Sum-rule bounds on the polarizability of BeBr⁻

BeBr⁻ has a bond of 2.18 Å, with z pointing from Be to Br. Ĥ is the Coulomb Hamiltonian of 8 electrons (32 more are frozen) in 8 orbitals: 9σ² 4π⁴ 10σ² of Hartree–Fock (RHF) in aug-cc-pVDZ, and the 4 virtual combinations spanning their coupled response to an electric field along x. Its rounded integrals define a finite-basis problem, not the continuum one. Energies are in Eh, with totals counted from E(RHF) = −2587.065 Eh. The Fock levels are 9σ −0.304 (83% on Br), 4π −0.241 (96% on Br), 10σ −0.053 (95% on Be), v₁ 0.139, v₂ 0.334, v₃ 0.369 and v₄ 0.514. Percentages are uncertified weights of orbitals on atoms and, below, of vectors in excitations i → a of the RHF determinant (only the largest are listed).

ψ is the lowest of 480 ¹A₁ states (in C₂v). An excited state n, at ω above it, has strength s = |⟨n|X|ψ⟩|², where X sums the electrons' coordinates. Bound α_xx = 2Σs/ω in atomic units, from the sums m_k = Σsωᵏ, which are expectation values in ψ, and a sharp floor under ω. Bounds are rounded outwards. Widths are taken from the printed bounds; other table entries, intermediate steps and diagnostics use unrounded values.

X takes ψ into 444 excited ¹B₁ states, as 45% 10σ → v₁, 24% 4π → v₂ and 15% 4π → v₄. The lowest (98% 10σ → v₁) has ω ≥ Δ = 0.086. Both ψ and Δ come from an untimed diagonalization, and are then verified. The sums are m₀ = 10.6777, m₁ = 3.18875, m₂ = 1.38071 and m₃ = 0.676476. Putting every ω at Δ gives Unsöld's α_xx ≤ 2m₀/Δ = 21.355/0.086 ≈ 249. The mean is a₁ = m₁/m₀ = 0.29864, so by convexity α_xx ≥ 21.355/0.29864 ≈ 71.5. With the variance b₁² = m₂/m₀ − a₁² ≈ 0.040124, the worst case is a 2×2 matrix with elements a₁, b₁ and a* that has one level at Δ. That needs a* = 0.086 + 0.040124/(0.29864 − 0.086) ≈ 0.2747, so α_xx ≤ 21.355/(0.29864 − 0.040124/0.2747) ≈ 140.0. From m₃ the true element is a₂ ≈ 0.3179, and 21.355/(0.29864 − 0.040124/0.3179) ≈ 123 is a lower bound again. In general the sums through m_2k fix k Lanczos steps, and α_xx = 2m₀/(a₁ − b₁²/(a₂ − b₂²/…)). As the derivatives of 1/ω alternate in sign, this is too low when cut off after a_k (Gauss), and too high when closed by the a* that puts a pole at Δ (Radau):
k | a_k | b_k | a* | α_xx ≥ | ≤ | width/middle
1 | 0.2986 | 0.2003 | 0.2747 | 71.5 | 140.0 | 65%
2 | 0.3179 | 0.1341 | 0.5021 | 123 | 137 | 11%
3 | 0.8198 | 0.5543 | 1.053 | 130.9 | 135.8 | 3.7%
4 | 1.221 | 0.3847 | 0.9662 | 134.75 | 135.67 | 0.68%
5 | 1.376 | 0.6932 | 1.258 | 135.35 | 135.64 | 0.21%
6 | 2.384 | 0.7734 | 0.6173 | 135.47 | 135.59 | 0.089%
7 | 1.713 | 0.9581 | 0.9234 | 135.497 | 135.560 | 0.046%
8 | 1.647 | 0.8101 | 0.9928 | 135.514 | 135.548 | 0.025%

The 8 steps take 2 ms. At k = 2, Gauss puts the rounded strengths 5.60 at 0.108 and 5.08 at 0.509, and Radau 4.76 at 0.086, 4.42 at 0.421 and 1.50 at 0.611. The uncertified spectrum's main lines are 4.68 at 0.086 (98% 10σ → v₁), 1.80 at 0.362 (87% 4π → v₂) and 3.35 at 0.537 (84% 4π → v₄). Radau's pole at Δ gives 81% of its bound, and the real level 80% of α_xx. The upper side has 8.0% of the unrounded slack. The oscillator strengths sum to 2m₁ = 6.38, against 8 active electrons.

For comparison, coupled Hartree–Fock with all electrons and all of aug-cc-pVDZ gives α_xx = 133 (uncertified). At a frequency ν < 0.086, 2/ω becomes 1/(ω − ν) + 1/(ω + ν). At k = 8, the ν² coefficient of α_xx lies in [14714, 14758], and α_xx(ν) in:
ν | k = 1 | k = 2 | k = 8
0.026 | [72.0, 151.8] | [130, 148] | [146.442, 146.515]
0.052 | [73.7, 207.6] | [155, 201] | [197.70, 198.14]
0.077 | [76.6, 612.5] | [232, 585] | [557, 572]

Changing Be–Br from 2.18 Å, with new orbitals:
Be–Br | Δ | m₀ | a₁ | b₁ | α_xx at k = 1 | at k = 8
1.90 Å | 0.065 | 10.80 | 0.2672 | 0.220 | [80.8, 199.5] | [192.542, 192.638]
2.60 Å | 0.123 | 10.25 | 0.3222 | 0.170 | [63.6, 95.7] | [92.2487, 92.2572]
2.90 Å | 0.147 | 10.10 | 0.3310 | 0.157 | [61.0, 83.1] | [79.8917, 79.8943]
3.50 Å | 0.173 | 10.12 | 0.3476 | 0.154 | [58.2, 74.8] | [71.6864, 71.6881]

So α_xx falls at each step from 1.90 Å to 3.50 Å.